Four estimates tested against bounds for the transverse-field Ising model on a square pyramid

The bonds ⟨ij⟩ are 1–2, 1–4, 1–5, 2–3, 2–5, 3–4, 3–5, 4–5. With Pauli matrices, H = Σ J ZᵢZⱼ − Σ h Xᵢ. On which side of the lowest eigenvalue E₀ do the usual estimates from three moments of a state φ fall?
  (a) J = 1; h = 3; φ is built from a configuration of lowest energy
  (b) J = −1; h = 2; φ is spread over all configurations

Bounds are rounded outwards (lower ones down, upper ones up), while estimates and Ritz values are rounded to the nearest. Percentages come from the rounded numbers as printed.

(a) No off-diagonal element is positive, so by Perron–Frobenius some ground state is nonnegative and has every symmetry. Up to the site permutations (1 2 3 4) and (1 3), and flipping all spins, the amplitudes (with their weights) are ψ₁ on ↑↑↑↑↑ (2), ψ₂ on ↓↑↑↑↑ (8), ψ₃ on ↑↑↑↑↓ (2), ψ₄ on ↓↓↑↑↑ (8), ψ₅ on ↓↑↓↑↑ (4), ψ₆ on ↓↑↑↑↓ (8). The weight w counts the configurations that share an amplitude. H is symmetric for the squared norm Σ wψ², and ⟨H⟩ = Σ wψ(Hψ)/Σ wψ². On the amplitudes, H acts as
  (Hψ)₁ = 8ψ₁ − 12ψ₂ − 3ψ₃
  (Hψ)₂ = −3ψ₁ + 2ψ₂ − 6ψ₄ − 3ψ₅ − 3ψ₆
  (Hψ)₃ = −3ψ₁ − 12ψ₆
  (Hψ)₄ = −6ψ₂ − 3ψ₄ − 6ψ₆
  (Hψ)₅ = −6ψ₂ − 7ψ₅ − 6ψ₆
  (Hψ)₆ = −3ψ₂ − 3ψ₃ − 6ψ₄ − 3ψ₅ − 2ψ₆

φ = (0, 0, 0, 0, 1, 0) has Hφ = (0, −3, 0, 0, −7, −3) and H²φ = (36, 24, 36, 36, 85, 36). Its means of H, H² and H³ are −28/4, 340/4, −3820/4, so its energy is η = −7, with variance σ² = 36 and third central moment κ = 144. In the span of φ and Hφ, the Ritz values are η + y ± √(y² + σ²) with y = κ/(2σ²), here −5 ± √(4 + 36) ≈ −11.325, 1.325, and φ's squared overlap with the lower state is p = [1 + y/√(y² + σ²)]/2 ≈ 0.658.

For any positive ψ, the lowest level is a weighted average of the entry-by-entry ratios Hψ/ψ, as the overlap of ψ with that nonnegative ground state shows. So the least ratio is a lower bound (Barta), while ⟨H⟩ is an upper bound. ψ = (18, 27, 32, 30, 44, 36) gives Hψ = (−276, −420, −486, −468, −686, −561), with ratios of about −15.33, −15.56, −15.19, −15.6, −15.59, −15.58. The least gives E₀ ≥ −78/5 = −15.6, and ⟨H⟩ = (−9936 − 90720 − 31104 − 112320 − 120736 − 161568)/(648 + 5832 + 2048 + 7200 + 7744 + 10368) ≤ −15.5550.

Hence −15.6 ≤ E₀ ≤ −15.5550, a gap of 0.39% of the trial energy's depth below the best unsymmetrized configuration (at −4). Numerically (uncertified) E₀ ≈ −15.5558, so the lower bound has 98% of the slack.

Set against that enclosure, the estimates from φ (with the Ritz values and p unrounded) are
  Weinstein, η − σ: −13.000, above E₀
  Temple, η − σ²/(β − η) with the upper Ritz value for β: −11.325, above E₀
  Davidson, which multiplies the lower Ritz value's gain on η by 2 − p: −12.803, above E₀
  connected moments, η − σ⁴/κ: −16.000, below E₀
Temple's formula has returned the lower Ritz value, an upper bound: it needs a β that is at most the second level. Weinstein's interval η ± σ always holds some level, but here not the lowest.

(b) Now
  (Hψ)₁ = −8ψ₁ − 8ψ₂ − 2ψ₃
  (Hψ)₂ = −2ψ₁ − 2ψ₂ − 4ψ₄ − 2ψ₅ − 2ψ₆
  (Hψ)₃ = −2ψ₁ − 8ψ₆
  (Hψ)₄ = −4ψ₂ − 2ψ₄ − 4ψ₆
  (Hψ)₅ = −4ψ₂ + 2ψ₅ − 4ψ₆
  (Hψ)₆ = −2ψ₂ − 2ψ₃ − 4ψ₄ − 2ψ₅ + 2ψ₆

φ = (1, 1, 1, 1, 1, 1) has Hφ = (−18, −12, −10, −10, −6, −8) and H²φ = (260, 128, 100, 100, 68, 80). Its means of H, H² and H³ are −320/32, 3456/32, −38400/32, so η = −10, with σ² = 8 and κ = 40. The Ritz values are −15/2 ± √(25/4 + 8) ≈ −11.275, −3.725, and p ≈ 0.831.

ψ = (57, 22, 18, 14, 10, 12) gives Hψ = (−668, −258, −210, −164, −116, −132), with ratios of about −11.72, −11.73, −11.67, −11.71, −11.6, −11. The least gives E₀ ≥ −129/11 ≥ −11.7273, and ⟨H⟩ = (−76152 − 45408 − 7560 − 18368 − 4640 − 12672)/(6498 + 3872 + 648 + 1568 + 400 + 1152) ≤ −11.6565.

Hence −11.7273 ≤ E₀ ≤ −11.6565, a gap of 1.9% of the trial energy's depth below the best unsymmetrized configuration (at −8). Numerically E₀ ≈ −11.6601, so the lower bound has 95% of the slack.

Set against that enclosure, the estimates from φ (with the Ritz values and p unrounded) are
  Weinstein: −12.828, below E₀
  Temple: −11.275, above E₀
  Davidson: −11.490, above E₀
  connected moments: −11.600, above E₀